Lehmann's bounds on three ¹Σ⁺ levels of Li₂H⁵⁺ (line with spacings R and 2R, R = 1 bohr)

Two electrons move in the continuum around fixed nuclei: Li(1), H and Li(2) lie on a line in that order, with spacings R and 2R, where R = 1. In atomic units Ĥ = h₁ + h₂ + 1/r₁₂, with h = −∇²/2 − 3/r_Li(1) − 1/r_H − 3/r_Li(2). Energies omit the nuclear repulsion, 3/1 + 3/2 + 9/3 = 7.5. The point group is C∞v, of whose rotations about the z axis only multiples of 45° are used to sort the states. In the sector ¹Σ⁺ (totally symmetric), the levels are E₀ ≤ E₁ ≤ …, with each multiplet counted once. Enclose the lowest few together.

Energy bounds are rounded outwards (lower ones and ρ down, upper ones up), and certified gaps are rounded up. Heights above E₀ and their percentages come from the printed bounds.

The states of h below −1.21 are counted by the eigenvalues above 1 of its Birman–Schwinger kernel. Expanding that in 1950 Sturmians, with a bound on the rest, shows that eigenvalue number 27 is at most 0.987, so there are only 26: 10×σ + 5×π + 2×δ + φ. Gaussian orbitals |i⟩ approximate those, and 5×σ + 3×π more allow for correlation. Bounds on their residuals prove h ≥ Σ eᵢ|i⟩⟨i| − 1.21(1 − P), where P projects on all 37. These are the main ones used below, with their radius about the centre of charge, their mean inverse distance from each kind of centre (which shows where they sit) and their e:

orbital | √⟨r²⟩ | ⟨1/r_Li(1)⟩ | ⟨1/r_H⟩ | ⟨1/r_Li(2)⟩ | e
1σ | 1.47 | 2.95 | 1.09 | 0.34 | −6.551
2σ | 1.64 | 0.34 | 0.51 | 2.98 | −6.012
3σ | 1.14 | 0.97 | 1.46 | 0.60 | −3.775
4σ | 2.2 | 0.74 | 0.74 | 0.47 | −2.514
5σ | 2.1 | 0.67 | 0.64 | 0.71 | −2.299

Without repulsion a configuration has its bare energy, the sum of its e. A state with an electron outside P is only known to lie above −6.551 − 1.21 = −7.761, a ceiling on every bound from these orbitals. Bazley's projection restores part of the repulsion: by Cauchy–Schwarz, 1/r₁₂ is at least the operator that is (Q r₁₂ Q)⁻¹ on a set Q of configurations and 0 elsewhere, so that replacement lowers every level.

Alone in Q, a configuration is lifted by 1/⟨r₁₂⟩, which is less than its true ⟨1/r₁₂⟩, while the others stay at their bare energies. The lowest few are:

sector | configuration | bare | ⟨r₁₂⟩ | bare + 1/⟨r₁₂⟩ | ⟨1/r₁₂⟩
¹Σ⁺ | (1σ)² | −6.551 − 6.551 = −13.102 | 0.7418 | −11.75 | 1.85
¹Σ⁺ | 1σ 2σ | −6.551 − 6.012 = −12.563 | 2.952 | −12.22 | 0.353
¹Σ⁺ | (2σ)² | −6.012 − 6.012 = −12.024 | 0.7402 | −10.67 | 1.86
¹Σ⁺ | 1σ 3σ | −6.551 − 3.775 = −10.326 | 1.437 | −9.63 | 0.985
¹Σ⁺ | 2σ 3σ | −6.012 − 3.775 = −9.787 | 2.050 | −9.30 | 0.609
¹Σ⁺ | 1σ 4σ | −6.551 − 2.514 = −9.065 | 1.885 | −8.53 | 0.765
¹Σ⁺ | 1σ 5σ | −6.551 − 2.299 = −8.850 | 2.396 | −8.43 | 0.632

That projection supplies a ρ ≤ Eₙ. Take the lowest n Ritz functions ψ of K correlated Gaussians, with upper bounds λ and residuals r = (Ĥ − λ)ψ. If their matrix of (Ĥ − x)(Ĥ − ρ) has k negative eigenvalues, then at least k levels lie between x and ρ, so Eₙ₋ₖ > x. That is Lehmann's bound. Even with half its kinetic energy, h is certified to stay above −13.1. So with T the electrons' kinetic energy and any s > 0, Ĥ + c ≥ (T + s)/2 for c = 26.2 + s/2. Dividing the product by Ĥ + c gives a weighted bound, in which (ρ + c)μ takes the place of ‖r‖² when x is near λ, for a certified μ ≥ 2⟨r|(T + s)⁻¹|r⟩. For comparison, "one by one" estimates the gap from applying that to single functions from the top down, each taking as its ρ the better of the result for the level above and Bazley's bound on it.

¹Σ⁺ has 15·16/2 (σ⊗σ) + 8·9/2 (π⊗π) + 2·3/2 (δ⊗δ) + 1·2/2 (φ⊗φ) = 160 configurations. With Q made from the lowest orbitals:

orbitals | size of Q | E₀ ≥ | E₁ ≥ | E₂ ≥ | E₃ ≥
1 | 1 | −12.563 | −12.024 | −11.754 | −10.326
2 | 3 | −12.226 | −11.748 | −10.668 | −10.326
3 | 6 | −12.222 | −11.719 | −10.656 | −9.590
5 | 7 | −12.222 | −11.717 | −10.655 | −9.588
8 | 13 | −12.221 | −11.704 | −10.646 | −9.571
11 | 31 | −12.220 | −11.674 | −10.608 | −9.539
19 | 41 | −12.220 | −11.671 | −10.606 | −9.538
26 | 74 | −12.219 | −11.661 | −10.596 | −9.531
32 | 110 | −12.218 | −11.637 | −10.564 | −9.514
37 | 160 | −12.217 | −11.541 | −10.464 | −9.486

Take n = 3, ρ = −9.486, s = 5 and c = 28.7. In brackets is each Ritz value's gap to its weighted lower bound, with both rounded outwards:

K | λ₀ | λ₁ | λ₂ | seconds
12 | −12.092 (1.585) | −11.312 (2.198) | −10.232 (2.683) | 0.3
24 | −12.178 (0.462) | −11.381 (0.405) | −10.310 (0.734) | 0.7
48 | −12.2084 (0.0518) | −11.398 (0.087) | −10.324 (0.182) | 1.8
96 | −12.2111 (0.0054) | −11.401 (0.013) | −10.327 (0.016) | 7.4
192 | −12.21136 (0.00049) | −11.40206 (0.00077) | −10.3282 (0.0017) | 26
384 | −12.211390 (0.000043) | −11.402094 (0.000097) | −10.32824 (0.00028) | 110

At K = 384, the certified gaps compare with the estimates from the matrix's diagonal alone:

level | ‖r‖²/(ρ − λ) | unweighted gap | μ(ρ + c)/(ρ − λ) | weighted gap | one by one
E₀ | 0.613/2.725390 ≈ 0.22 | 0.23 | 5.88×10⁻⁶·19.214/2.725390 ≈ 4.1×10⁻⁵ | 0.000043 | 0.00013
E₁ | 0.550/1.916094 ≈ 0.29 | 0.29 | 9.59×10⁻⁶·19.214/1.916094 ≈ 9.6×10⁻⁵ | 0.000097 | 0.00016
E₂ | 0.452/0.84224 ≈ 0.54 | 0.54 | 1.17×10⁻⁵·19.214/0.84224 ≈ 0.00027 | 0.00028 | 0.00027

level | leading configurations (uncertified) | best enclosure | height above E₀
E₀ | 1σ 2σ over 99% | [−12.211433, −12.211390] | —
E₁ | (1σ)² 96% | [−11.402191, −11.402094] | [0.809199, 0.809339] (±0.0086%)
E₂ | (2σ)² 95% | [−10.32852, −10.32824] | [1.882870, 1.883193] (±0.0086%)